Weighted clusters for the spin-1/2 XY model on the pendant-spin triangular lattice, J = (1, 1), Δ = 0

Spins 1/2 sit on the infinite triangular lattice with one extra site hanging from every site. Its 2D cell has two sites (A, B), and A(1,0) is A shifted by (1,0) cells. Each cell's four bonds form two symmetry classes:
class 1, J₁ = 1: A–A(1,0), A–A(0,1), A–A(1,−1) (making a connected net)
class 2, J₂ = 1: A–B (to the pendant sites, making dimers)
H = Σ J (SˣᵢSˣⱼ + SʸᵢSʸⱼ + Δ SᶻᵢSᶻⱼ) counts each bond once, with Δ = 0 and ħ = 1. Bound the ground-state energy per site, e.

Bounds are rounded outwards (lower ones down, upper ones up). Unless stated otherwise, gaps and percentages come from the printed numbers.

Let t₁, t₂ be the means of ⟨SˣSˣ + SʸSʸ⟩ over each class and z₁, z₂ those of ⟨SᶻSᶻ⟩ over each class. Then e = 1.5 t₁ + 0.5 t₂. One bond splits by its total Sᶻ, with levels −0.5, 0.5, 0. Term by term, e ≥ −2 × 0.5 = −1.0000.

Any state bounds e from above. These repeat a unit along the given cell vectors, perhaps with commuting or disjoint gates on top, so that interval arithmetic can evaluate them on the infinite lattice.
optimized unit | repeated by | e ≤
six unentangled spins | (1,1) (1,−2) | −0.3125 + 10⁻⁶
six spins with 12 commuting gates exp(−iθSᶻSᶻ), one a bond, in local axes | (1,1) (1,−2) | −0.3402
one 12-site cluster | (3,−3) (1,1) | −0.3407
one 16-site and two 1-site clusters joined by three 4-site gates | (3,0) (0,3) | −0.3467

For Anderson's cluster bound, spread one cell's total couplings, 3 for t₁, 1 for t₂, 0 for z₁ and 0 for z₂, over the matching terms in a cluster, to make an operator W. Averaged over its symmetry copies, ⟨W⟩ = 2e in the ground state, so e ≥ λ/2 for its lowest eigenvalue λ. The weights can be tuned, and other terms added with weights that cancel over equivalent places, since neither changes that average. These are six of 40 clusters tried with tuned weights, each the best trade-off of bound and simplicity in its size range, except V, picked as a weaker contrast:
I, a class-1 bond with three of its ten neighbours: A, A(1,0), B, A(0,1), A(1,−1)
II, A with six of its seven neighbours: A, A(−1,0), A(0,−1), A(−1,1), A(0,1), A(1,−1), B
III, a class-1 triangle with six of its twelve neighbours: A, A(1,0), A(0,1), A(1,1), A(1,−1), A(−1,1), B, B(1,0), B(0,1)
IV, a class-1 bond with eight of its ten neighbours and two further sites: A, A(1,0), A(0,1), A(1,−1), B, B(1,0), B(0,1), B(1,−1), A(0,−1), A(1,1), A(−1,1), A(2,−1)
V, a class-1 triangle with nine of its twelve neighbours: A, A(1,0), A(0,1), B, B(1,0), B(0,1), A(−1,0), A(0,−1), A(2,0), A(0,2), A(2,−1), A(−1,2)
VI, a class-1 bond with its ten neighbours and two further sites: A, A(1,0), A(0,1), A(1,−1), B, B(1,0), A(−1,0), A(2,0), B(0,1), B(1,−1), A(0,−1), A(1,1), A(−1,1), A(2,−1)

The table has certified lower bounds on e, with the number of free weights in brackets. The gap is from a row's best bound to the best trial state's energy, relative to that energy's magnitude, 0.3467.
cluster | sites | bonds by class | equal weights | tuned weights | added pair terms | added four-site terms | gap | seconds
I | 5 | 5+1 | −0.5031 | −0.4162 (4) | −0.4121 (6) | −0.4121 (10) | 19% | 0.1
II | 7 | 9+1 | −0.4927 | −0.4029 (8) | −0.3988 (16) | −0.3948 (122) | 14% | 0.7
III | 9 | 9+3 | −0.4038 | −0.3814 (2) | −0.3808 (4) | −0.3790 (32) | 9.3% | 1
IV | 12 | 13+4 | −0.4028 | −0.3775 (8) | −0.3734 (26) | not run | 7.7% | 3
V | 12 | 12+3 | −0.4612 | −0.3928 (4) | −0.3918 (8) | not run | 13% | 2
VI | 14 | 19+4 | −0.4284 | −0.3730 (12) | −0.3674 (42) | not run | 6.0% | 13
On VI, tuned weights close 68% of the gap from −0.4284 and added pair terms 6.9%. The 9 sites of III beat the 12 of V by 0.0128.

Number the sites of VI from 1 to 14. Each row's terms share its weight evenly.
for | terms | equal weight | mean in a ground state of that W | tuned weight
t₁ | 1–2 | 3/19 | −0.096 | 0.484
t₁ | 1–3, 1–4, 2–3, 2–4 | 12/19 | −0.070 | 1.335
t₁ | 1–7, 2–8 | 6/19 | −0.043 | 0.179
t₁ | 1–11, 1–13, 2–12, 2–14 | 12/19 | 0.0002 | 0.525
t₁ | 3–12, 3–13, 4–11, 4–14 | 12/19 | −0.233 | 0.375
t₁ | 7–11, 7–13, 8–12, 8–14 | 12/19 | −0.329 | 0.102
t₂ | 1–5, 2–6 | 0.5 | −0.467 | 0.743
t₂ | 3–9, 4–10 | 0.5 | −0.392 | 0.257
z₁ | 1–2 | 0 | −0.013 | −0.084
z₁ | 1–3, 1–4, 2–3, 2–4 | 0 | −0.009 | −0.168
z₁ | 1–7, 2–8 | 0 | −0.007 | 0.098
z₁ | 1–11, 1–13, 2–12, 2–14 | 0 | −0.002 | 0.227
z₁ | 3–12, 3–13, 4–11, 4–14 | 0 | −0.042 | −0.028
z₁ | 7–11, 7–13, 8–12, 8–14 | 0 | −0.101 | −0.045
z₂ | 1–5, 2–6 | 0 | −0.218 | −0.038
z₂ | 3–9, 4–10 | 0 | −0.144 | 0.038
Equal weights let t₁ be −0.329 on 7–11 but 0.0002 on the equivalent 1–11. Tuning gives these two terms the weights 0.026 and 0.13, and both means become −0.119 in a mixture of the tuned W's lowest states. For total Sᶻ = 0, 1, 2, 3, 4, W's lowest levels are −0.7460, −0.7452, −0.7399, −0.7281, −0.6765, and no other sector goes below the least of them. With these rounded weights, interval Cholesky factorization proves W ≥ −0.7460, so e ≥ −0.3730.

That optimum still tells apart operators that the lattice makes equivalent. Added terms equalize the sets (a), (b) and (c) in turn, each the best of up to four tried, using seven of the 30 further free weights.
set | added terms | mean just before its turn | weight
(a) | SˣSˣ + SʸSʸ on 1–12, 1–14, 2–11, 2–13 | 0.178 | −0.154
(a) | SˣSˣ + SʸSʸ on 3–4 | 0.185 | 0.02
(a) | SˣSˣ + SʸSʸ on 3–7, 3–8, 4–7, 4–8 | 0.192 | 0.076
(a) | SˣSˣ + SʸSʸ on 11–13, 12–14 | 0.360 | 0.058
(b) | SˣSˣ + SʸSʸ on 1–8, 2–7 | −0.049 | 0.056
(b) | SˣSˣ + SʸSʸ on 3–11, 3–14, 4–12, 4–13 | −0.080 | 0.021
(b) | SˣSˣ + SʸSʸ on 11–14, 12–13 | −0.125 | −0.077
(c) | Sᶻ₁Sᶻ₈, Sᶻ₂Sᶻ₇ | 0.003 | 0.06
(c) | Sᶻ₃Sᶻ₁₄, Sᶻ₄Sᶻ₁₂, Sᶻ₃Sᶻ₁₁, Sᶻ₄Sᶻ₁₃ | −0.005 | −0.043
(c) | Sᶻ₁₁Sᶻ₁₄, Sᶻ₁₂Sᶻ₁₃ | −0.027 | −0.017
The 16 earlier weights are now 0.452, 1.181, 0.276, 0.667, 0.251, 0.173, 0.726, 0.274, −0.023, −0.059, 0.08, 0.088, −0.035, −0.051, 0.142, −0.142. With this rounding, W ≥ −0.7383, so e ≥ −0.3692, a gain of 0.0038. With unrounded weights, the three steps bring 47%, 48% and 5% of the gain. The table's −0.3674 comes from a separate certificate, with all 42 free weights tuned to seven decimals.

The best lower bound is the table's entry for VI with added pair terms, whose certificate isn't printed. So −0.3674 ≤ e ≤ −0.3467, which is 0.0342 to 0.0549 below the unentangled state's −0.3125. Diagonalizing 16 sites with periods (3,−2) (1,2) gives an uncertified −0.3296, which the upper bound rules out for the infinite lattice.
uncertified mean | optimum of cluster VI | best trial state | difference × coefficient in e
t₁ | −0.1167 | −0.1145 | 0.0033
t₂ | −0.3847 | −0.3499 | 0.0174
z₁ | −0.0182 | −0.0149 | 0.0000
z₂ | −0.1382 | −0.1037 | 0.0000
The last column adds up to 0.0207, which is cluster VI's gap.

Retuning cluster IV, without added terms, at other values of Δ gives these bounds, beside its uncertified means:
Δ | e ≥ | t₁ | t₂ | z₁ | z₂
−0.6 | −0.3259 | −0.12 | −0.36 | 0.01 | −0.11
−0.4 | −0.3404 | −0.12 | −0.38 | −0.01 | −0.13
−0.2 | −0.3578 | −0.12 | −0.38 | −0.02 | −0.14
0.2 | −0.3995 | −0.12 | −0.39 | −0.03 | −0.16
0.4 | −0.4257 | −0.11 | −0.40 | −0.04 | −0.17
0.8 | −0.4868 | −0.11 | −0.39 | −0.05 | −0.18
Used as a trial state at another Δ, the original ground state has energy e + (1.5 z₁ + 0.5 z₂)(Δ), which can't be below that row's bound. Since e ≤ −0.3467, Δ = 0.8 gives 1.5 z₁ + 0.5 z₂ ≥ (−0.4868 + 0.3467)/0.8 ≥ −0.176 and Δ = −0.6 gives 1.5 z₁ + 0.5 z₂ ≤ (−0.3259 + 0.3467)/(−0.6) ≤ −0.034.